The ground-state spin of spins 1 and 3/2 on a vertex-sharing pair of tetrahedra

Sites 1, 2, 3, 5, 6, 7 have spin s = 3/2; site 4 has spin s = 1. H = Σ J Sᵢ·Sⱼ over 12 bonds:
J = 2 on 1–4, 2–4, 3–4, 4–5, 4–6, 4–7
J = 1 on 1–2, 1–3, 2–3, 5–6, 5–7, 6–7
Without diagonalizing, which total spin from 0 to 10 has the least energy E(S)? M is the total Sᶻ.

Bounds are rounded outwards (lower ones down, upper ones up). Differences and the percentage come from the printed bounds.

Lieb–Mattis fails on the loop 1–2–3–1, with its 3 antiferromagnetic bonds. A best collinear state turns 2, 4, 5 down and frustrates 1–3, 2–4, 4–5, 6–7, for an energy −31.5 + 2×10.5 = −10.5 and |M| = 2.

S(A) sums the spins on the sites A, and a ⊗ b → c gives the sizes of two spins and of their sum. In a coupled state Sᵢ acts as gᵢS(A) (projection theorem), with g = 1 at first. Joining A to B adds the energy K times the product S(A)·S(B), where K = Σ J gᵢgⱼ over the bonds between them:
  Align S(1,5) to 3: g = 1/2.
  S₂ with S₃, 3/2 ⊗ 3/2 → 0: product (0 − 3.75 − 3.75)/2 = −3.75, K = 1, energy −3.75.
  S₆ with S₇, 3/2 ⊗ 3/2 → 0: product (0 − 3.75 − 3.75)/2 = −3.75, K = 1, energy −3.75.
  S(1,5) with S₄, 3 ⊗ 1 → 2: product (6 − 12 − 2)/2 = −4, K = 2×2×(1/2) = 2, energy −8.
So min E ≤ −2×3.75 − 8 = −15.5, with S = 2 carried by S(1,4,5). DMRG finds nothing lower, which leaves E(2) ≤ −15.5. Any sector with a lower bound above that is out.

Split H − 2.5M into solvable pieces, whose minima add up to a lower bound. M′ is a piece's own M:
  S₄·S(1,2,3,5,6,7) is least at 1 ⊗ 9 → 8: −10
  0.5 S(1,2,3,4)² − 2.5M′ is least at spin 3/2: 0.5×3.75 − 2.5×(3/2) = −1.875; likewise S(4,5,6,7)²
Bonds in several pieces get their full J: 2×1 = 2 on 1–4 (and bonds equivalent by symmetry). The pieces' fields total 2.5 on 1, 2, 3, 5, 6, 7; 2×2.5 = 5 on 4. The field in excess on single spins costs at most 2.5×1 = 2.5. Subtract the squares' s(s+1) terms, 13.25. The sum is −10 − 2×1.875 − 2.5 − 13.25 = −29.5, so at M = S, E(S) ≥ −29.5 + 2.5S. That reaches −15.5 at S ≈ 5.60, and excludes S ≥ 6.

A moment bound minimizes ⟨H⟩ requiring only ⟨O†O⟩ ≥ 0 for spin polynomials O of a given degree (at degree 3, scalars and vectors on connected sites), and that S² acts as S(S+1) in the moments used. Optimality adds two facts about a sector's lowest state: ⟨[H, Sᵢ·Sⱼ×Sₖ]⟩ = 0, and ⟨[O, [H, O]]⟩ ≥ 0 for O = Σ c Sᵢ·Sⱼ. Certified bounds on E(S) (costs are for S = 2), with a dash where one wasn't run:
S | multiplets | degree 1 (3 moments, <0.1 s) ≥ | degree 2 (19, <0.1 s) ≥ | + optimality (19, 0.1 s) ≥ | + degree 3 (57, 0.3 s) ≥ | trial ≤
0 | 90 | −14.751 | – | – | – | –
1 | 244 | −17.251 | −15.265 | −15.265 | −15.251 | −14.999
2 | 330 | −18.447 | −15.523 | −15.523 | −15.501 | −15.500
3 | 336 | −19.099 | −15.277 | −15.277 | −15.251 | −14.999
4 | 280 | −19.237 | −14.528 | – | – | –
5 | 195 | −18.869 | −13.275 | – | – | –
The spins not listed are already excluded.

Degree 1 removes S = 0; degree 2 removes S = 1, 3, 4 and 5. E(2) is enclosed to 0.001 (0.0065% of 15.5). So the ground state has S = 2, as the collinear state suggests. The lowest level of another spin lies between −15.251 + 15.5 = 0.249 and −14.999 + 15.501 = 0.502 higher. In H − hM, no higher spin crosses before h = −15.251 + 15.5 = 0.249.

Uncertified mean ⟨Sᶻᵢ⟩ at M = S = 2 in the last relaxation (trial state in brackets): 0.44 (0.44) on {1,2,3,5,6,7}, −0.67 (−0.67) on {4}. Over all sites they add up to M, apart from rounding.